Exactly solvable pieces for the spin-1/2 Heisenberg model on the J₁–J₂–J₃ honeycomb lattice, J = (1, 1, 1/2)

Spins 1/2 sit on the infinite J₁–J₂–J₃ honeycomb lattice. Its 2D cell has two sites (A1, A2), and A2(−1,0) is A2 shifted by (−1,0) cells. Each cell's twelve bonds form three symmetry classes:
class 1, J₁ = 1: A1–A2, A1–A2(−1,0), A1–A2(0,−1) (first neighbours, making a connected net)
class 2, J₂ = 1: A1–A1(1,0), A1–A1(0,1), A1–A1(1,−1), A2–A2(1,0), A2–A2(0,1), A2–A2(1,−1) (second neighbours, making separate nets)
class 3, J₃ = 1/2: A1–A2(1,−1), A1–A2(−1,1), A1–A2(−1,−1) (third neighbours, making separate nets)
H = Σ J Sᵢ·Sⱼ counts each bond once, with ħ = 1. Bound the ground-state energy per site, e.

Decimal bounds are rounded outwards (lower ones down, upper ones up). Gaps and percentages come from the printed numbers.

Let cₖ be the mean of ⟨S·S⟩ over class k. The classes have 3/2, 3 and 3/2 bonds per site, so e = (3/2)c₁ + 3c₂ + (3/4)c₃. An operator inequality on a small piece, averaged over its symmetry copies, constrains c₁, c₂ and c₃ in any state. Minimizing e under such constraints gives a lower bound. A piece's sites are numbered as listed, and a sum of spins shares its letter with its quantum number.

Single bonds allow −3/4 ≤ c₁, c₂, c₃ ≤ 1/4, so e ≥ −63/16, with the optimum c = (−3/4, −3/4, −3/4).

Stars.
(a) On the nine-arm star {A1, A2, A1(1,0), A1(−1,0), A1(0,1), A1(0,−1), A2(−1,0), A2(0,−1), A1(1,−1), A1(−1,1)}, K = S₂+…+S₁₀ and T = S₁+K give S₁·K = (1/2)T(T+1) − (1/2)K(K+1) − 3/8, with minimum −11/4 at (K, T) = (9/2, 4) (next −9/4 at (7/2, 3), then −7/4 at (5/2, 2)). Its bonds 1–2, 1–7, 1–8 (class 1) and 1–3, 1–4, 1–5, 1–6, 1–9, 1–10 (class 2) give 3c₁ + 6c₂ ≥ −11/4, which the last optimum's −27/4 violates.
(b) On the twelve-arm star {A1, A2, A1(1,0), A1(−1,0), A1(0,1), A1(0,−1), A2(−1,0), A2(0,−1), A1(1,−1), A1(−1,1), A2(1,−1), A2(−1,1), A2(−1,−1)}, K = S₂+…+S₁₃ and T = S₁+K give S₁·K = (1/2)T(T+1) − (1/2)K(K+1) − 3/8, with minimum −7/2 at (K, T) = (6, 11/2) (next −3 at (5, 9/2), then −5/2 at (4, 7/2)). Its three class-1, six class-2 and three class-3 bonds give 3c₁ + 6c₂ + 3c₃ ≥ −7/2, which the last optimum's −9 violates.
By (a) and (b), e = (1/4)(3c₁ + 6c₂) + (1/4)(3c₁ + 6c₂ + 3c₃) ≥ −11/16 − 7/8 = −25/16, now at c = (−1/4, −1/3, −1/4).

Simplices.
(c) On the triangle {A1, A1(1,0), A1(1,−1)}, T = S₁+S₂+S₃ gives S₁·S₂ + S₁·S₃ + S₂·S₃ = (1/2)T(T+1) − 9/8, with minimum −3/4 at T = 1/2 (next 3/4 at 3/2). Its three bonds of class 2 give 3c₂ ≥ −3/4, which the last optimum's −1 violates.
(d) On the 5-site simplex {A1, A2, A1(1,0), A2(0,−1), A2(1,−1)}, T = S₁+…+S₅ gives (the sum of all pairs' products among S₁, S₂, S₃, S₄, S₅) = (1/2)T(T+1) − 15/8, with minimum −3/2 at T = 1/2 (next 0 at 3/2, then 5/2 at 5/2). Its bonds 1–2, 1–4, 2–3, 3–5 (class 1), 1–3, 2–4, 2–5, 4–5 (class 2) and 1–5, 3–4 (class 3) give 4c₁ + 4c₂ + 2c₃ ≥ −3/2, which the last optimum's −17/6 violates.
By (c) and (d), e = (1/2)(3c₂) + (3/8)(4c₁ + 4c₂ + 2c₃) ≥ −3/8 − 9/16 = −15/16, now at c = (−1/4, −1/4, 1/4).

Complete multipartite pieces gain nothing, as c = (−1/4, −1/4, 1/4) still satisfies all 28 inequalities kept for these pieces, which aren't listed here.

Pieces with weighted inner bonds.
(e) On the 7-site piece {A1, A1(1,0), A1(0,1), A1(1,−1), A2, A2(0,−1), A2(1,−1)}, K = S₁+S₂, L = S₅+S₆+S₇, M = S₃+S₄+L and T = K+M give 6K·M + 4(S₅·S₆ + S₅·S₇ + S₆·S₇) + 15S₁·S₂ = 3T(T+1) − 3M(M+1) + 2L(L+1) + (9/2)K(K+1) − 63/4, with minimum −57/4 at (K, L, M, T) = (0, 1/2, 1/2, 1/2), (0, 1/2, 3/2, 3/2), (1, 1/2, 3/2, 1/2) and (1, 3/2, 5/2, 3/2) (next −33/4). Its four class-1, eight class-2 and two class-3 bonds, counted with their weights, give 24c₁ + 51c₂ + 12c₃ ≥ −57/4, which the last optimum's −63/4 violates.
By (d) and (e), e = (1/24)(4c₁ + 4c₂ + 2c₃) + (1/18)(24c₁ + 51c₂ + 12c₃) ≥ −1/16 − 19/24 = −41/48, now at c = (−1/36, −7/36, −11/36).

Trial states give upper bounds.
Point the spins in a plane, with A1 at 0°, A2 at 0°, and turn them by 120° and 240° per cell along the two axes. Then c₁ = (1/12)cos 0° + (1/6)cos 120°, c₂ = (1/4)cos 120° and c₃ = (1/12)cos 0° + (1/6)cos 120°, so e ≤ −3/8 = −0.375.
Put the whole cell up, reversing with each step along the second axis. Then 1 of 3, 4 of 6 and 3 of 3 bonds are antiparallel, so c = (1/12, −1/12, −1/4) and e ≤ −5/16 = −0.3125.
On each antiparallel bond of class 1 or 2, with i up and j down, now apply exp(−2iθ SˣᵢSʸⱼ), and write s = sin θ, u = cos θ. These gates commute, and a partner of spin S shortens a site's mean spin by u^(2S). Summing 2S over a site's partners gives m = 5. With g = uᵐ⁻¹, a gated bond's ⟨S·S⟩ is multiplied by gᵢgⱼ + s(gᵢ + gⱼ), and any other's by u^(2S) for each partner that its ends don't share:
  c₁ = (1/6)u⁶ − (1/12)u⁸ − (1/6)su⁴
  c₂ = (1/12)u⁶ − (1/6)u⁸ − (1/3)su⁴
  c₃ = −(1/4)u¹⁰
At s = 0.27, c ≈ (0.0326, −0.1341, −0.1712) and e ≤ −0.4818.
Or isolate the braced square {A1, A2, A1(0,1), A2(0,−1)}, repeated by (1,0) and (1,−2). Rotation-averaged ground states make all other bonds vanish. On {A1, A2, A1(0,1), A2(0,−1)}, K = S₃+S₄ and T = S₁+S₂+K give S₁·S₂ + S₁·K + S₂·K = (1/2)T(T+1) − (1/2)K(K+1) − 3/4, with minimum −7/4 at (K, T) = (1, 0). So e ≤ (−7/4)/4 = −7/16 = −0.4375.

Each row keeps the pieces above it, except in the last column. Gaps run from the exact fractions above to the −0.4818 of the gated state, relative to its magnitude.
pieces added | inequalities kept for these pieces (the strongest for each left side) | e ≥ | gap | e ≥ from these and single bonds
single bonds | 6 | −3.9375 | 717% | −3.9375
stars | 22 | −1.5625 | 224% | −1.5625
simplices | 7 | −0.9375 | 95% | −0.9375
complete multipartite pieces | 28 | −0.9375 | 95% | −1.1719
pieces with weighted inner bonds | 585 | −0.8542 | 77% | −0.8542
The last column also rests on:
  3c₁ + 5c₂ + c₃ ≥ −7/4, from equal weights on the triangular bipyramid {A1, A2, A1(1,0), A1(0,1), A1(1,−1)}
  4c₂ + 4c₃ ≥ −3, from equal weights on the complete bipartite graph of 2 + 4 sites {A1, A2, A1(1,−1), A1(−1,1), A2(1,−1), A2(−1,1)}
  8c₁ + 8c₂ + 4c₃ ≥ −3, from weights 2 (3–4, 3–5, 3–6, 4–5, 4–6, 5–6) and 1 (1–3, 1–4, 1–5, 1–6, 2–3, 2–4, 2–5, 2–6) on the 6-site piece {A1, A2, A1(1,0), A2(0,−1), A1(1,−1), A2(1,−1)}
  for complete multipartite pieces, e = (3/16)(−c₁) + (9/16)(3c₁ + 5c₂ + c₃) + (3/64)(4c₂ + 4c₃) ≥ −3/64 − 63/64 − 9/64 = −75/64
  for pieces with weighted inner bonds, e = (1/48)(8c₁ + 8c₂ + 4c₃) + (1/18)(24c₁ + 51c₂ + 12c₃) ≥ −1/16 − 19/24 = −41/48
Of the inequalities kept in all rows together, 634 aren't printed above, as no bound in the table needs them.

So −0.8542 ≤ e ≤ −0.4818. The gated state leaves slack 0.7516 in (d) and 6.1389 in (e). Multiplied by 1/24 and 1/18, that is 8% and 92% of the gap of 0.3724. With e ≤ −0.4818, single bonds and the lettered inequalities force c₁ ≥ −0.554; −0.250 ≤ c₂ ≤ 0.054.

Varying J₂ alone also uses:
  12c₁ + 5c₂ + 4c₃ ≥ −19/4, from weights 4 (1–2, 1–3, 1–4, 1–5) and 1 (2–3, 2–4, 2–5, 3–4, 3–5) on the triangular bipyramid {A1, A2, A2(0,−1), A2(−1,0), A2(1,−1)}
  15c₂ ≥ −13/4, from weights 2 (1–2, 1–3, 1–4, 1–5, 1–6, 1–7) and 1 (2–3, 4–5, 6–7) on the three-triangle windmill {A1, A1(1,0), A1(0,1), A1(−1,0), A1(−1,1), A1(0,−1), A1(1,−1)}
  6c₁ + 3c₂ + 6c₃ ≥ −13/4, from weights 2 (1–2, 1–3, 1–4, 1–5, 1–6, 1–7) and 1 (2–3, 4–5, 6–7) on the three-triangle windmill {A1, A2, A2(−1,1), A2(−1,0), A2(−1,−1), A2(0,−1), A2(1,−1)}
The bound is then a broken line:
J₂ | optimal c | e ≥
0 to 7/32 | (−5/12, 1/4, −1/4) | −13/16 + (3/4)J₂
7/32 to 1/2 | (−13/36, 11/108, −25/108) | −103/144 + (11/36)J₂
1/2 to 17/16 | (−1/36, −7/36, −11/36) | −13/48 − (7/12)J₂
17/16 to 2 | (−13/150, −13/60, −7/75) | −1/5 − (13/20)J₂